A particle in a convex pentagon

The vertices are A(1, 0), B(8, 1), C(6, 3), D(1, 3) and E(0, 1). Bound the lowest eigenvalue λ of the continuum −∇² with hard walls.

Bounds are rounded outwards (lower ones down, upper ones up), and mean energies are rounded up. Gaps and errors come from the printed bounds.

Each side has a linear function d that vanishes on it, and a point's distance from it is d/|∇d|.

side | function | length | value at (3, 2) | length/distance
AB | d₁ = 7y + 1 − x | 5√2 | 12 | 25/6
BC | d₂ = 9 − x − y | 2√2 | 4 | 1
CD | d₃ = 3 − y | 5 | 1 | 5
DE | d₄ = 2x + 1 − y | √5 | 5 | 1
EA | d₅ = x + y − 1 | √2 | 4 | 1/2

The area is S = 17, the perimeter P = 18.550, and the last column adds up to Q = 11.667. As 2d₁ + 13d₃ + d₄ = 42, the inradius is R ≤ 42/(10√2 + 13 + √5) ≤ 1.430. With j = 2.4048255… the first zero of J₀, the classical inequalities for convex regions give:

name | inequality | bound
Hersch | λ ≥ (π/2R)² | 1.206
Makai | λ ≥ (πP/4S)² | 0.7344
Faber–Krahn | λ ≥ πj²/S | 1.068
Pólya–Szegő | λ ≤ j²Q/2S | 1.985
Pólya | λ ≤ (πP/2S)² | 2.938

Next, |∇ψ|² = (6/35)(∂xψ − 2∂yψ)² + (1/40)(∂xψ + 3∂yψ)² + (5/56)(3∂xψ + ∂yψ)². The longest chords in these directions are (7/5)×(1, −2) (between D and (12/5, 1/5)), 1×(1, 3) (between A and (2, 3)) and 2×(3, 1) (between E and C). On a chord t×v, the squared derivative along v costs at least π²/t², so λ ≥ π²(30/343 + 1/40 + 5/224) ≥ 1.330.

Barta's bound is the infimum of −∇²φ/φ for a positive φ. With φ = d₁ d₂^0.3 d₃^0.8 d₄^0.5 that ratio is

0.42/d₂² + 0.16/d₃² + 1.25/d₄² + 3.6/(d₁d₂) + 11.2/(d₁d₃) + 9/(d₁d₄) − 0.48/(d₂d₃) + 0.3/(d₂d₄) − 0.8/(d₃d₄).

Exact Bernstein coefficients on 16 triangles show it to be at least 1.07. At (2.4, 1.8), where d = (11.2, 4.8, 1.2, 4, 3.2), it is 1.074. This bound is below Hersch's.

Crouzeix–Raviart elements prove λ₂ ≥ 2.43, so Temple's bound is mean − variance/(2.43 − mean). The trial states are d₁d₂d₃d₄d₅ times a polynomial. The mean energy and variance below belong to the polynomial that is best for Temple, and Rayleigh's upper bound has its own.

degree | terms | mean | variance | Temple | Rayleigh | gap/Rayleigh | time
0 | 1 | 1.971 | 2.29 | no bound | 1.971 | – | 7 ms
1 | 3 | 1.686 | 0.180 | 1.444 | 1.679 | 14% | 8 ms
2 | 6 | 1.670 | 0.1484 | 1.474 | 1.668 | 12% | 10 ms
4 | 15 | 1.677 | 0.1066 | 1.535 | 1.664 | 7.8% | 20 ms
6 | 28 | 1.67066 | 0.06583 | 1.583 | 1.663 | 4.8% | 30 ms
8 | 45 | 1.6662 | 0.0487 | 1.602 | 1.66171 | 3.6% | 50 ms

Lehmann–Goerisch with 621 quintic finite-element functions gives 1.661505 ≤ λ ≤ 1.661508. Measured from the latter, Temple's error at degree 8 is about 290 times Rayleigh's. At C, with 135.0°, ψ grows as r^1.33, but these polynomials as r².